Positive kernels for the spin-1 chain with Heisenberg couplings 2/(r² + 1)

Each site n ∈ ℤ has a spin Sₙ of length 1 (ħ = 1), and

H = Σₙ Σᵣ J(r) Sₙ·Sₙ₊ᵣ,

with J(r) = 2/(r² + 1) for every r ≥ 1. Bound the ground-state energy per site, e, with no cut-off on the range.

Bounds are rounded outwards (lower ones down, upper ones up), and each term of a lower bound, such as the self-energy, is rounded down. Gaps and percentages come from the printed numbers.

For a block of ℓ adjacent spins with total spin T, let Q(ℓ) = T² ≥ 0. Summed over positions, it holds each pair at distance r < ℓ with weight 2(ℓ − r), and each Sₙ² with weight ℓ. Since J = 1, 2/5, 1/5, 2/17, 1/13, 2/37, … is convex, the numbers a(ℓ) = [J(ℓ − 1) − 2J(ℓ) + J(ℓ + 1)]/2 are positive: a(4) = 23/1105, a(5) = 73/8177, a(6) ≈ 0.00441, a(7) ≈ 0.00241, …. Per site, the sum of a(ℓ)Q(ℓ) over ℓ ≥ 4 is ½G(0) Sₙ² + Σᵣ G(r) Sₙ·Sₙ₊ᵣ, where G equals J for r ≥ 3 and continues inwards along a straight line, G(2) = 24/85, G(1) = 31/85 and G(0) = 38/85. G is called a positive kernel because this operator is nonnegative.

Taking that operator out of H leaves J − G = 54/85 at r = 1 and 2/17 at r = 2, and the self-energy −(19/85) Sₙ² = −38/85. Apart from that constant, this is the sum of the translates of

K = (27/85) (S₁·S₂ + S₂·S₃) + (2/17) S₁·S₃,

and so at least K's lowest level per site. The sectors of K begin at −64/85 ≈ −0.753 for total spin 0 (1 multiplet), −71/85 ≈ −0.8353 for 1 (3), −0.2 for 2 (2) and 64/85 ≈ 0.753 for 3 (1). So e ≥ −0.8353 − 0.4471 = −1.2824.

A matrix-product state of bond dimension 24, with blocks of over 49 spins bounded piecewise by Cauchy–Schwarz, gives e ≤ −1.1929. It has ⟨Q(4)⟩ = 1.44, ⟨Q(5)⟩ = 1.61, ⟨Q(6)⟩ = 1.50, ⟨Q(7)⟩ = 1.57 and ⟨Q(12)⟩ = 1.54. Its Σ a(ℓ)⟨Q(ℓ)⟩ over 4 ≤ ℓ ≤ 49 is 0.062, which is 69% of the gap from −1.1929 down to −1.2824.

Using only blocks with ℓ ≥ 6 gives G(0), …, G(4) ≈ 0.1913, 0.1684, 0.1455, 0.1227, 0.09979, so J − G ≈ 0.8316, 0.2545, 0.0773, 0.0179. Sharing each remaining term unevenly among its copies on five spins gives

K = 0.14 S₁·S₂ + 0.2758 S₂·S₃ + 0.2758 S₃·S₄ + 0.14 S₄·S₅ + 0.08 S₁·S₃ + 0.0945 S₂·S₄ + 0.08 S₃·S₅ + 0.03865 S₁·S₄ + 0.03865 S₂·S₅ + 0.0179 S₁·S₅.

The lowest sectors of K begin at −1.015 for total spin 0, −1.0309 for 1, −0.817 for 2 and −0.528 for 3. So e ≥ −1.0309 − 0.1913 (self-energy) − 0.0003 (rounding of the couplings) = −1.2225.

Below, couplings that fit in a cluster are bounded by minimizing over density matrices with equal left and right marginals. The longer ones are each set to their least value, −2 J(r), or absorbed in a kernel that equals J at those distances. It is the straight line, or an optimized one that may hold any squares of weighted sums of 25 adjacent spins. A gap is the distance to −1.1929 as a fraction of |e| ≈ 1.1929.

spins | ΣJ beyond the cluster | bond by bond | gap | straight line | gap | optimized | gap | its time
3 | 0.75 | −2.907 | 144% | −1.2824 | 7.5% | −1.251 | 4.9% | 0.05 s
4 | 0.55 | −2.507 | 110% | −1.2824 | 7.5% | −1.251 | 4.9% | 0.07 s
5 | 0.44 | −2.148 | 80% | −1.222 | 2.4% | −1.211 | 1.5% | 0.1 s
6 | 0.36 | −1.993 | 67% | −1.222 | 2.4% | −1.211 | 1.5% | 0.3 s
7 | 0.30 | −1.847 | 55% | −1.205 | 1.0% | −1.1992 | 0.53% | 3 s

Altogether −1.1992 ≤ e ≤ −1.1929. The lower bound comes from the table's optimized entry for seven spins, by a separate certificate that is not printed. On seven spins the optimized kernel leaves a gap of 0.0063, 104 times smaller than the 0.6541 from bounding far bonds one by one. The kernels there, and the uncertified means of Sₙ·Sₙ₊ᵣ, are:

r | J | straight-line G | optimized G | mean with the optimized G | in the trial state
0 | – | 0.105 | 0.104 | – | –
1 | 1.0 | 0.095 | 0.101 | −1.403 | −1.387
2 | 0.40 | 0.086 | 0.094 | 0.687 | 0.622
3 | 0.20 | 0.077 | 0.084 | −0.496 | −0.364
4 | 0.12 | 0.068 | 0.074 | 0.424 | 0.213
5 | 0.077 | 0.058 | 0.062 | −0.496 | −0.135
6 | 0.054 | 0.049 | 0.051 | 0.687 | 0.085